Three charges in a plane, odd under reflection: a lower bound from the local energy, built term by term

Particles 1, 2 and 3 move in the xy plane with masses 1, 1 and 0.2 and charges −1, −1 and 4, and their centre of mass is at rest. The distances of 1 and 2 from 3 are a and b, and from each other u. Throughout, ∇² stands for Σ∇ᵢ²/mᵢ and ∇f·∇g for Σ∇ᵢf·∇ᵢg/mᵢ, summed over the moving particles. E is the lowest level with orbital angular momentum 0 whose spatial wave function is odd under y → −y. In units with ħ = 1, in which the Coulomb energy of unit charges at unit distance is 1,
  H = −∇²/2 + V, with V = −4/a − 4/b + 1/u.
A large variational calculation gives E ≈ −1.16989 (computed), and the continuum for this symmetry starts at −16/27 (the symmetry rules out s orbitals). The task is to prove a lower bound without a basis set.

The configurations are |a − b| ≤ u ≤ a + b. The cosines of the triangle's angles at 1, 2 and 3 are c₁ = (a² + u² − b²)/(2au), c₂ = (b² + u² − a²)/(2bu) and c = (a² + b² − u²)/(2ab). The Cartesian coordinates x₁, y₁, x₂, y₂ are measured from 3. The lowest state is unique and has no nodes beyond those that its symmetry forces, so it is χ times a function of a, b and u that is symmetric in a and b, where χ = x₁y₂ − y₁x₂. As ∇²χ = 0, ∇²(χf) = χΔf, where Δf = ∇²f + 2∇χ·∇f/χ. Then
  |∇a|² = 6, |∇b|² = 6, |∇u|² = 2, ∇a·∇b = 5c, ∇a·∇u = c₁, ∇b·∇u = c₂, Δa = 18/a, Δb = 18/b, Δu = 6/u.

The local energy of φ = χ exp(−S) is
  W = Hφ/φ = V + ΔS/2 − |∇S|²/2.
For any state ψ of this form, integration by parts gives ⟨ψ|H − W|ψ⟩ = ∫|∇ψ − ψ∇φ/φ|²/2 ≥ 0, so E ≥ inf W (Barta's inequality). Here S must be finite inside the region. It may have cusps, but no kink across a surface, which would add a delta function to W. W is concave in the coefficients of S, so optimizing them is a convex problem with one constraint for each configuration, and only a few constraints are active. Adding a multiple of f to S changes W at the rate Δf/2 − ∇S·∇f. It can raise the best bound by at most its coefficient times the sum of these rates, weighted by the active constraints' Lagrange multipliers. Limits are for ε → 0⁺. Where W diverges, the constraint is that its leading coefficient is not negative, and the rates are those of that coefficient. The rates use the printed coefficients. Multipliers and optimized values are only computed. The multipliers add up to 1, apart from those where W diverges, and negligible ones are left out. “Proved” means that W ≥ the bound, with its denominators cleared, was verified rigorously for all configurations by Bernstein subdivision. Proved bounds are rounded down, and the gaps and their percentages come from the bounds and E as printed.

Start with S = α(a + b) + βu, for which
  W = (9α − 4)/a + (9α − 4)/b + (3β + 1)/u − 6α² − β² − 5α²c − αβc₁ − αβc₂.
With β = 0 and α = 0.445, E ≥ −2.18 is proved, which leaves a gap of 1.0 to the computed E.
At the optimum, the active constraints are:
  (1) a = 1/ε + 5, b = 5, u = 1/ε (particle 1 far away, in line on the same side of 3): W → −11α² − β² + 9α/5 − 4/5, multiplier 1
  (2) a = 5 + ε, b = ε, u = 5 (particle 2 at 3, in line on the same side of 3): εW → 9α − 4, multiplier 0.89
Constraint (1) lies on a = 1/ε + b, u = 1/ε, where
  W → (9α − 4)/b − 3(11α/6 + β/6)² − 11(α − β)²/12.

Each new term comes from a scan of simple ones, with constants sized from the variational wave function. Every candidate in turn is added, with all the coefficients roughly optimized, and one is picked by how much of the gap it closes, with a penalty for a long Δf. The other candidates shown are sampled afterwards, favouring those that gain, but leaving out any that beat it or nearly tie. Pairs of the candidates shown are tried too, though some may be skipped. A pair is kept only if it looks clearly better than those tried that include the term picked and have no tiny coefficient. The search also tries dropping a term that it added earlier, or changing any constant in it. These tries are reported only when they are adopted.

Round 1. About 130 candidates are tried for a term γf, including these:
  f = au/(a + u) + bu/(b + u).
  f = (a − b)²/(3 + a + b), Δf = 36(a − b)/(a(3 + a + b)) − 36(a − b)/(b(3 + a + b)) + 4(6 − 5c)/(3 + a + b) − 18(a − b)²/(a(3 + a + b)²) − 18(a − b)²/(b(3 + a + b)²) + 4(6 + 5c)(a − b)²/(3 + a + b)³.
  f = ab/(a + b + u), Δf = 18a/(b(a + b + u)) + 18b/(a(a + b + u)) + 10c/(a + b + u) − 2a(15 + 5c + c₂)/(a + b + u)² − 6ab/(u(a + b + u)²) − 2b(15 + 5c + c₁)/(a + b + u)² + 4ab(7 + 5c + c₁ + c₂)/(a + b + u)³.
  f = b²/(3 + a + u) + a²/(3 + b + u).
The rates are left out, because not all their weighted sums are reliable.
With all the coefficients optimized again:
  f | best γ | bound
  au/(a + u) + bu/(b + u) | 0.077 | −1.99
  (a − b)²/(3 + a + b) | no gain (meaning under about 1% of what is left to gain)
  ab/(a + b + u) | 0.12 | −1.94
  b²/(3 + a + u) + a²/(3 + b + u) | −0.18 | −1.42
Keep b²/(3 + a + u) + a²/(3 + b + u), so that S = α(a + b) + βu + γ(b²/(3 + a + u) + a²/(3 + b + u)).
With γ = −0.18, β = 0.25 and α = 0.446, E ≥ −1.43 is proved, which leaves a gap of 0.26.
At the optimum, the active constraints are:
  (1) a = 1.833, b = 1.8, u = 2.2 (75° apart as seen from 3): multiplier 0.52
  (2) a = 1/ε² + 1/ε, b = 1/ε, u = 1/ε² (both far away, in line on the same side of 3): W → −11α² − 11αγ − β² − βγ − 3γ², multiplier 0.47
  (3) a = 1/ε² + 0.5/ε, b = 0.5/ε, u = 1/ε² + 1/ε (both far away, in line on opposite sides of 3): W → −α² − 2αβ + αγ − β² + βγ − 25γ², multiplier 0.01
  (4) a = ε + ε², b = ε², u = ε (both at 3, in line on the same side of 3): ε²W → 9α − 4, multiplier 0.17

Round 2. About 120 candidates are tried for a term δf, including these:
  f = ln(10 + a + b − u), Δf = 18/(a(10 + a + b − u)) + 18/(b(10 + a + b − u)) − 6/(u(10 + a + b − u)) − 2(7 + 5c − c₁ − c₂)/(10 + a + b − u)².
  f = u², Δf = 16. It makes ε²W → −4δ² at a = 1/ε + 5, b = 5, u = 1/ε, so δ = 0.
  f = au/(3 + a + u) + bu/(3 + b + u).
  f = au/(a + b + u) + bu/(a + b + u), Δf = 2(3a³b − a³u + 6a²b² − a²bu + a²u² + 3ab³ − ab²u + 4au³ − b³u + b²u² + 4bu³ + 5u⁴)/(abu(a + b + u)²).
  f = b²/(10 + a + u)² + a²/(10 + b + u)².
  f = u²/(5 + a + b + u), Δf = 16/(5 + a + b + u) − 18u²/(a(5 + a + b + u)²) − 18u²/(b(5 + a + b + u)²) − 2u(7 + 2c₁ + 2c₂)/(5 + a + b + u)² + 4u²(7 + 5c + c₁ + c₂)/(5 + a + b + u)³.
With all the coefficients optimized again:
  f | rates at (1), (2), (3), (4) | weighted sum | best δ | bound
  ln(10 + a + b − u) | 0.28, 0, 0, 0.9 | 0.30 | 0.34 | −1.350
  au/(3 + a + u) + bu/(3 + b + u) | 0.72, −4.9, −3.6, 0 | −2.0 | −0.16 | −1.299
  au/(a + b + u) + bu/(a + b + u) | 0.35, −2.0, −0.79, 2.3 | −0.37 | −0.21 | −1.360
  b²/(10 + a + u)² + a²/(10 + b + u)² | 0.12, 0, 0, 0 | 0.062 | 1.5 | −1.359
  u²/(5 + a + b + u) | 0.099, 1.7, −0.79, 0 | 0.84 | 0.64 | −1.261
Keep u²/(5 + a + b + u), so that S = α(a + b) + βu + γ(b²/(3 + a + u) + a²/(3 + b + u)) + δu²/(5 + a + b + u).
With δ = 0.65, γ = −0.14, β = −0.04 and α = 0.4697, E ≥ −1.265 is proved, which leaves a gap of 0.095.
At the optimum, the active constraints are:
  (1) a = 3.02, b = 2.23, u = 2.9 (65° apart as seen from 3): multiplier 0.8
  (2) a = 1.1/ε, b = 1.1/ε, u = 0.2/ε (both far away, 10° apart as seen from 3): multiplier 0.17
  (3) a = 10.92, b = 0.42, u = 11.34 (in line on opposite sides of 3): multiplier 0.03

Round 3. About 120 candidates are tried for a term ηf, including these:
  f = (b − u)²/(5 + a)² + (a − u)²/(5 + b)².
  f = ln(20 + a + b), Δf = 18/(a(20 + a + b)) + 18/(b(20 + a + b)) − 2(6 + 5c)/(20 + a + b)².
  f = ln(10 + u²), Δf = 16/(10 + u²) − 8u²/(10 + u²)².
  f = au/(3 + a + u)² + bu/(3 + b + u)².
  f = ln(50 + u²), Δf = 16/(50 + u²) − 8u²/(50 + u²)².
  f = 1/(30 + a + b + u), Δf = −18/(a(30 + a + b + u)²) − 18/(b(30 + a + b + u)²) − 6/(u(30 + a + b + u)²) + 4(7 + 5c + c₁ + c₂)/(30 + a + b + u)³.
With all the coefficients optimized again:
  f | rates at (1), (2), (3) | weighted sum | best η | bound
  (b − u)²/(5 + a)² + (a − u)²/(5 + b)² | 0.23, 0, −1.8 | 0.13 | 0.25 | −1.239
  ln(20 + a + b) | 0.021, 0, 0.66 | 0.037 | 0.097 | −1.259
  ln(10 + u²) | 0.064, 0, −0.22 | 0.045 | 0.24 | −1.255
  au/(3 + a + u)² + bu/(3 + b + u)² | −0.053, 0, 0.90 | −0.015 | −0.25 | −1.259
  ln(50 + u²) | 0.042, 0, −0.16 | 0.029 | 1.6 | −1.226
  1/(30 + a + b + u) | −0.00033, 0, −0.0070 | −0.00047 | −6.4 | −1.260
Keep ln(50 + u²), so that S = α(a + b) + βu + γ(b²/(3 + a + u) + a²/(3 + b + u)) + δu²/(5 + a + b + u) + η ln(50 + u²).
With η = 1.6, δ = 0.6, γ = −0.134, β = −0.2 and α = 0.4665, E ≥ −1.228 is proved, which leaves a gap of 0.058.
At the optimum, the active constraints are:
  (1) a = 5.96, b = 4.24, u = 5.2 (58° apart as seen from 3): multiplier 0.54
  (2) a = 2.57, b = 1.77, u = 2.17 (56° apart as seen from 3): multiplier 0.38
  (3) a = 8.55, b = 0.55, u = 9.1 (in line on opposite sides of 3): multiplier 0.06
  (4) a = 1.3/ε, b = 1/ε, u = 0.3/ε (both far away, in line on the same side of 3): multiplier 0.02

Round 4. About 120 candidates are tried for a term ζf, including these:
  f = u². It makes ε²W → −4ζ² at a = 1/ε + 5, b = 5, u = 1/ε, so ζ = 0.
  f = ab/(10 + a + b), Δf = 18a/(b(10 + a + b)) + 18b/(a(10 + a + b)) + 10c/(10 + a + b) − 10a(3 + c)/(10 + a + b)² − 10b(3 + c)/(10 + a + b)² + 4ab(6 + 5c)/(10 + a + b)³.
  f = abu/(5 + a + b + u)².
  f = ab/(3 + a + b), Δf = 18a/(b(3 + a + b)) + 18b/(a(3 + a + b)) + 10c/(3 + a + b) − 10a(3 + c)/(3 + a + b)² − 10b(3 + c)/(3 + a + b)² + 4ab(6 + 5c)/(3 + a + b)³.
  f = u²/(20 + a + b)², Δf = 16/(20 + a + b)² − 36u²/(a(20 + a + b)³) − 36u²/(b(20 + a + b)³) − 8u(c₁ + c₂)/(20 + a + b)³ + 12u²(6 + 5c)/(20 + a + b)⁴.
With all the coefficients optimized again:
  f | rates at (1), (2), (3), (4) | weighted sum | best ζ | bound
  ab/(10 + a + b) | −0.51, 0.31, 6.0, −1.9 | 0.16 | 0.027 | −1.225
  abu/(5 + a + b + u)² | −0.13, 0.031, 1.9, −0.056 | 0.054 | 0.42 | −1.217
  ab/(3 + a + b) | −0.71, 0.34, 9.2, −1.9 | 0.26 | 0.040 | −1.222
  u²/(20 + a + b)² | 0.0040, 0.0078, −0.13, 0 | −0.0027 | −0.74 | −1.225
Keep abu/(5 + a + b + u)², so that S = α(a + b) + βu + γ(b²/(3 + a + u) + a²/(3 + b + u)) + δu²/(5 + a + b + u) + η ln(50 + u²) + ζabu/(5 + a + b + u)².
With ζ = 0.4, η = 1.3, δ = 0.8, γ = −0.13, β = −0.25 and α = 0.461, E ≥ −1.22 is proved, which leaves a gap of 0.050.
At the optimum, the active constraints are:
  (1) a = 3.9, b = 3, u = 3.84 (66° apart as seen from 3): multiplier 0.75
  (2) a = 1.035/ε, b = 1.035/ε, u = 0.07/ε (both far away, 4° apart as seen from 3): multiplier 0.12
  (3) a = 1.62, b = 0.59, u = 1.03 (in line on the same side of 3): multiplier 0.07
  (4) a = 6.8, b = 1.1, u = 7.9 (in line on opposite sides of 3): multiplier 0.06

Round 5. About 120 candidates are tried for a term κf, including these:
  f = u/(3 + a + b), Δf = 6/(u(3 + a + b)) − 2(c₁ + c₂)/(3 + a + b)² − 18u/(a(3 + a + b)²) − 18u/(b(3 + a + b)²) + 4u(6 + 5c)/(3 + a + b)³.
  f = (a − u)²/(3 + a + u)³ + (b − u)²/(3 + b + u)³.
  f = b²/(10 + a + u)² + a²/(10 + b + u)².
  f = ab/(20 + a + b)², Δf = 18a/(b(20 + a + b)²) + 18b/(a(20 + a + b)²) + 10c/(20 + a + b)² − 20a(3 + c)/(20 + a + b)³ − 20b(3 + c)/(20 + a + b)³ + 12ab(6 + 5c)/(20 + a + b)⁴.
  f = 1/(3 + a + u) + 1/(3 + b + u), Δf = −18/(a(3 + a + u)²) − 6/(u(3 + a + u)²) + 4(4 + c₁)/(3 + a + u)³ − 18/(b(3 + b + u)²) − 6/(u(3 + b + u)²) + 4(4 + c₂)/(3 + b + u)³.
  f = ab/(10 + a + b)², Δf = 18a/(b(10 + a + b)²) + 18b/(a(10 + a + b)²) + 10c/(10 + a + b)² − 20a(3 + c)/(10 + a + b)³ − 20b(3 + c)/(10 + a + b)³ + 12ab(6 + 5c)/(10 + a + b)⁴.
  f = au/(a + b + u) + bu/(a + b + u).
With all the coefficients optimized again:
  f | rates at (1), (2), (3), (4) | weighted sum | best κ | bound
  u/(3 + a + b) | 0.062, 0, 0.28, −0.64 | 0.028 | 0.056 | −1.216
  (a − u)²/(3 + a + u)³ + (b − u)²/(3 + b + u)³ | 0.015, 0, 0.047, −0.069 | 0.010 | 0.40 | −1.215
  b²/(10 + a + u)² + a²/(10 + b + u)² | 0.020, 0, 0.12, 0.073 | 0.028 | 0.27 | −1.213
  ab/(20 + a + b)² | −0.0038, 0, 0.041, 0.044 | 0.0027 | 3.3 | −1.211
  1/(3 + a + u) + 1/(3 + b + u) | 0.026, 0, −0.66, −0.029 | −0.028 | −0.74 | −1.207
  ab/(10 + a + b)² | −0.013, 0, 0.12, 0.099 | 0.0046 | 1.5 | −1.211
  au/(a + b + u) + bu/(a + b + u) | −0.37, −0.25, 1.6, 1.7 | −0.094 | −0.041 | −1.215
Keep 1/(3 + a + u) + 1/(3 + b + u), so that S = α(a + b) + βu + γ(b²/(3 + a + u) + a²/(3 + b + u)) + δu²/(5 + a + b + u) + η ln(50 + u²) + ζabu/(5 + a + b + u)² + κ(1/(3 + a + u) + 1/(3 + b + u)).
With κ = −0.7, ζ = 0.9, η = 1.4, δ = 0.88, γ = −0.094, β = −0.32 and α = 0.4232, E ≥ −1.209 is proved, which leaves a gap of 0.039.

In all, S = 0.4232(a + b) − 0.32u − 0.094(b²/(3 + a + u) + a²/(3 + b + u)) + 0.88u²/(5 + a + b + u) + 1.4 ln(50 + u²) + 0.9abu/(5 + a + b + u)² − 0.7(1/(3 + a + u) + 1/(3 + b + u))
gives E ≥ −1.209. The gap is 3.9% of the first one, and 6.8% of the binding energy. Optimized, all the terms give −1.207, and leaving out one that was added earlier would give:
  without b²/(3 + a + u) + a²/(3 + b + u): −1.294
  without u²/(5 + a + b + u): −1.286
  without ln(50 + u²): −1.243
  without abu/(5 + a + b + u)²: −1.226